Extended Bose–Hubbard model on the face-centred cubic lattice at fixed chemical potential: moment bootstrap

Each site of the infinite face-centred cubic lattice holds any number of bosons, n = b†b. A site has 12 neighbours.
H = −Σ_⟨ij⟩ (b_i†b_j + h.c.) + 3 Σ_⟨ij⟩ n_i n_j + 30 Σ n_i(n_i − 1) − 53 Σ n_i.
Bound e, the lowest energy per site over all particle numbers.

Bounds and proved ranges are rounded outwards (lower ends down, upper ends up). Gaps come from the rounded bounds.

For a first lower bound, dropping (b_i − b_j)†(b_i − b_j) ≥ 0 and n_i n_j ≥ 0 from every bond leaves 30n(n − 1) − 65n on each site. For n = 0, 1, 2, … this convex function starts 0, −65, −70, −15, 100, so e ≥ −70.

Trial states give the upper bounds −35.317 from a mean-field product with ⟨n⟩ = 0.96 and |⟨b⟩| = 0.49; −35.403 from a product of clusters of 4 sites. A pair gas starts from n = 1 everywhere, with energy −35. Exciting a bond to the normalized first-order correction to its two sites costs Δ = 57, with matrix element τ = 2. Let ψ be the square root of a distribution that excites disjoint bonds with weight y² each, y = 0.034. As ψ ≥ 0 and no off-diagonal element of H is positive, other hops can be dropped, and a bond that is excited with probability w adds at most w(Δ − 2τ/y). The monomer–dimer recursion gives w ≥ 0.001126. With 6 bonds per site that adds at most −0.409, so e ≤ −35.409.

The bootstrap works with the moments of a large periodic lattice's ground state, which stays a ground state when averaged over the space group, complex conjugation and the global phase. Let 1 be a neighbour of site 0, and average over the choices. Then
e = −53⟨n⟩ + 30⟨b†²b²⟩ − 12⟨b₀†b₁⟩ + 18⟨n₀n₁⟩.
Minimizing this under constraints that the ground state obeys gives a lower bound. For any operators O, the matrix ⟨O†O′⟩ is positive (positivity), and ⟨[H, O]⟩ = 0 (stationarity). As no O can lower the energy, the matrix G(O, O′) = ½⟨O†[H, O′] + O′†[H, O]⟩ is positive too (stability). For example,
G(b, b) = 53⟨n⟩ − 60⟨b†²b²⟩ + 12⟨b₀†b₁⟩ − 36⟨n₀n₁⟩
G(b†, b†) = −53 + 103⟨n⟩ + 60⟨b†²b²⟩ − 12⟨b₀†b₁⟩ + 36⟨n₀n₁⟩
G(n, n) = 12⟨b₀†b₁⟩
G(b², b²) = 46⟨b†²b²⟩ − 120⟨b†³b³⟩ + 24⟨b₀†²b₀b₁⟩ − 72⟨b₀†²b₁†b₀²b₁⟩
G(b†b², b†b²) = −7⟨b†²b²⟩ − 127⟨b†³b³⟩ − 60⟨b†⁴b⁴⟩ + 24⟨b₀†²b₀b₁⟩ − 36⟨b₀†²b₁†b₀²b₁⟩ + 12⟨b₀†³b₀²b₁⟩ − 36⟨b₀†³b₁†b₀³b₁⟩
G(b†², b†²) = −92 + 680⟨n⟩ + 674⟨b†²b²⟩ + 120⟨b†³b³⟩ − 48⟨b₀†b₁⟩ + 288⟨n₀n₁⟩ − 24⟨b₀†²b₀b₁⟩ + 72⟨b₀†²b₁†b₀²b₁⟩
G(b, b†b²) = −7⟨b†²b²⟩ − 60⟨b†³b³⟩ + 12⟨b₀†²b₀b₁⟩ − 36⟨b₀†²b₁†b₀²b₁⟩

The first rung is positivity for the operators 1, b₀², b₀³, and b, b† and n on site 0 and its 12 neighbours. Later rungs add stationarity and stability, which grow with the moments in use, and these groups of operators with their adjoints (not counting any that the first rung has):
hops (24 operators): b_i†b_j, n_j on bonds at site 0
cubics (122 operators): b_i, n_i b_i, n_i b_j, b_i†b_j² on the hops' bonds
pairs (49 operators): b_i², b_i b_j there
quartics (73 operators): b_i†²b_i², b_i†²b_i b_j, n_i n_j there
integers: ⟨O†(n₀ − m)(n₀ − m − 1)O′⟩ is positive, for m = 0…3 and O of degree 2 or less
Each dual certificate is checked in interval arithmetic. Its residual is controlled by a priori bounds ⟨b†ᵏbᵏ⟩ ≤ 2.1, 2.3, 1.5, 0.60, … for k = 1, 2, …, which follow from G(bᵏ, bᵏ) ≥ 0.

Each row keeps the earlier constraints. Where there was a choice, the first column shows the gap that each candidate would leave, and the best was taken. Gaps to −35.409 are relative to the size of the best trial state's retained hopping energy, which is 0.795.
gap if added | added | moments | largest matrix | e ≥ | gap | seconds (other candidates excluded)
– | first rung | 11 | 14 | −47.001 | 1458% | 0.03
– | stationarity and stability | 38 | 14 | −47.001 | 1458% | 0.03
hops 357%, cubics 269%, pairs 1458%, quartics 1458%, integers 992% | cubics | 100 | 74 | −37.546 | 269% | 0.2
hops 168%, pairs 251%, quartics 191%, integers 269% | hops | 214 | 74 | −36.741 | 168% | 0.5
pairs 162%, quartics 141%, integers 144% | quartics | 1442 | 111 | −36.529 | 141% | 30
pairs 132%, integers 124% | integers | 1442 | 111 | −36.392 | 124% | 40
– | pairs | 1444 | 111 | −36.378 | 122% | 33
The last rung has 31 stationarity equations. Its gap is 248% without stability, 155% without hops, 139% without quartics, 139% without cubics, 132% without integers, 124% without pairs and still 122% without stationarity.

Some optimal moments of the first and last rungs follow. They are uncertified, and quantities at an optimum use their unrounded values. Extremizing a moment on the last rung, with the energy held below the best trial state's, proves a range for it. A dash marks a first-rung moment that isn't in e, or a range that wasn't calculated.
moment | first rung | last rung | proved range
⟨n⟩ | 1.00 | 0.97 | 0.87 to 1.03
⟨b†²b²⟩ | 0.00 | 0.09 | 0.01 to 0.16
⟨b₀†b₁⟩ | 1.00 | 0.37 | 0.06 to 0.47
⟨n₀n₁⟩ | 1.000 | 0.931 | –
⟨b†³b³⟩ | – | 0.003 | –
At the last optimum, G(b, b†b²)² ≤ G(b, b) G(b†b², b†b²) reads 1.36² ≤ 16.9 × 0.762. The bounds leave open whether the density is exactly 1. In all, −36.378 ≤ e ≤ −35.409. Fitted to the last rung's moments, the operator A ≈ b₀ + 3.31n₀b₀ + 0.058 Σ_j b_j + 0.054n₀ Σ_j b_j − 0.72 Σ_j n_j b_j has ⟨A†A⟩ = 0.0019 before rounding, against 0.97 for its first term alone, so its square is a nearly tight constraint.

With stationarity, stability, cubics, hops and quartics added, at other chemical potentials:
coefficient of Σ n | e ≥ | trial state's e | ⟨n⟩
−23 | −11.95 | −11.10 | 0.50 to 0.73
−38 | −22.97 | −21.89 | 0.69 to 0.95
−68 | −51.39 | −50.44 | 0.95 to 1.15
−83 | −68.12 | −67.00 | 1.06 to 1.32